Quantum energy of scalar vibrations on a three-dimensional net with coordination 2, 3, 4 and 5 at T = 1/10

The infinite net has sites A, B, C and D in each cell (r₁,r₂,r₃). The bonds are A–B, A–B(0,−1,0), A–D, A–D(−1,0,0), A–D(0,0,−1), B–C, C–D and their translates, where a bare letter means cell 0. Each site has one displacement u, with mass 2 on A and 1 on B, C, D. Bonds have energy ½κ(u − u′)², with κ = 1 on every bond. With ħ and Boltzmann's constant 1, bound W, the excess of the quantum over the classical mean energy per mode.

Bounds are rounded outwards (lower ones down, upper ones up), and the gaps between them come from the printed numbers.

W is the mean of g = T(y coth y − 1), y = 5√x, over the eigenvalues x = ω² of D, the matrix of force constants with each row divided by the mass of its site. As a sum of 2Tx/(x + ν²) over Matsubara frequencies ν, g(x) has derivatives of alternating sign. The absolute entries of D map the site weights (1, 1, 1, 2) to (13/2, 6, 5, 12), at most 13/2 times as much, so x ≤ 13/2.

Site A has five springs to mass 1, so Dᵢᵢ = 5/2 and (D²)ᵢᵢ = (5/2)² + 5×1/2 = 35/4.
Site B has two springs to mass 2 and one spring to mass 1, so Dᵢᵢ = 3 and (D²)ᵢᵢ = 3² + 2×1/2 + 1 = 11.
Site C has two springs to mass 1, so Dᵢᵢ = 2 and (D²)ᵢᵢ = 2² + 2×1 = 6.
Site D has three springs to mass 2 and one spring to mass 1, so Dᵢᵢ = 4 and (D²)ᵢᵢ = 4² + 3×1/2 + 1 = 37/2.

For k = 0, 1, …, the moments mₖ = ⟨xᵏ⟩ begin 1, 23/8, 177/16, 1547/32, 14449/64, 140563/128, 1406073/256, 14356267/512. The means of (13/2 − x)xᵏ begin 29/8, 61/8, 377/16, 2831/32, 23637/64, 210623/128.

A Gauss, Radau or Lobatto rule replaces the spectrum by a few weighted nodes with the same moments up to order K, fixing none, one or both ends of x's range as nodes. The others are the roots of a polynomial that is orthogonal under the weight which vanishes at those ends. The rule integrates a Hermite interpolant of g, whose remainder has one sign, so rules with a node at 0 give lower bounds and the others upper bounds.
K = 1: Lobatto gives (29/52) g(0) + (23/52) g(13/2), so W ≥ 0.519.
   Gauss gives g(23/8), so W ≤ 0.748.
K = 2: Radau gives (179/708) g(0) + (529/708) g(177/46), so W ≥ 0.658.
   Radau gives (841/1020) g(61/29) + (179/1020) g(13/2) ≈ 0.5155 + 0.2062, so W ≤ 0.722.
K = 3: Lobatto gives 0.1781 g(0) + 0.7236 g(377/122) + 0.09828 g(13/2) ≈ 0 + 0.564 + 0.115, so W ≥ 0.679.
   Gauss, from the roots of 358x² − 2117x + 2126, gives 0.52440 g(1.2823) + 0.4756 g(4.631) ≈ 0.2445 + 0.4642, so W ≤ 0.709.
K = 4: Radau, from the roots of 2126x² − 14627x + 20533, gives 0.09737 g(0) + 0.5293 g(1.965) + 0.3733 g(4.915) ≈ 0 + 0.318 + 0.376, so W ≥ 0.694.
   Radau, from the roots of 6982x² − 36105x + 30562, gives 0.4394 g(1.066) + 0.5166 g(4.105) + 0.04400 g(13/2) ≈ 0.183 + 0.472 + 0.052, so W ≤ 0.707.
K = 5: Lobatto, from the roots of 4366x² − 26755x + 32021, gives 0.0717948 g(0) + 0.471357 g(1.6308) + 0.431005 g(4.4972) + 0.0258428 g(13/2) ≈ 0 + 0.2538 + 0.4139 + 0.0304, so W ≥ 0.6981.
   Gauss, from the roots of 15994x³ − 143761x² + 353879x − 200256, gives 0.32014 g(0.80631) + 0.41475 g(2.9918) + 0.2651 g(5.190) ≈ 0.1118 + 0.3172 + 0.2755, so W ≤ 0.7045.
K = 6: Radau, from the roots of 66752x³ − 666734x² + 1936099x − 1480341, gives 0.04240 g(0) + 0.371371 g(1.20284) + 0.37234 g(3.4660) + 0.2139 g(5.319) ≈ 0 + 0.16652 + 0.30936 + 0.22527, so W ≥ 0.7011.
   Radau, from the roots of 1673630x³ − 13728263x² + 30229975x − 15198708, gives 0.275457 g(0.71430) + 0.386139 g(2.6016) + 0.326037 g(4.8867) + 0.0123668 g(13/2) ≈ 0.0889 + 0.2728 + 0.3278 + 0.0145, so W ≤ 0.7040.

Gaps are relative to the last row's midpoint, W ≈ 0.703, and some odd K are skipped.
K | W ≥ | W ≤ | gap/W
6 | 0.7011 | 0.7040 | 0.41%
7 | 0.7019 | 0.7036 | 0.24%
8 | 0.70269 | 0.70348 | 0.11%
10 | 0.70308 | 0.70334 | 0.037%
12 | 0.703169 | 0.703250 | 0.012%
14 | 0.703210 | 0.703236 | 0.0037%
16 | 0.7032187 | 0.7032279 | 0.0013%
These rules and 16 exact moments took 0.1 s. The Wigner–Kirkwood series begins 115/48 − 1475/96 + 138125/864 − 45153125/24192 ≈ −1720, with growing terms. Over a range of T, K = 8 gives:
T | W ≥ | W ≤
2/5 | 0.450136 | 0.450137
1/5 | 0.607396 | 0.607453
1/10 | 0.70269 | 0.70348
1/20 | 0.7516 | 0.7534
1/40 | 0.7761 | 0.7784

The derivatives of √x and ln x alternate too, so the K = 16 rules put the zero-point energy per mode at 0.80277 ≤ ⟨ω⟩/2 ≤ 0.80303. For the classical free energy T⟨ln(ω/T)⟩ they give only the upper bound 0.2705, since the lower rule has a node at ω = 0.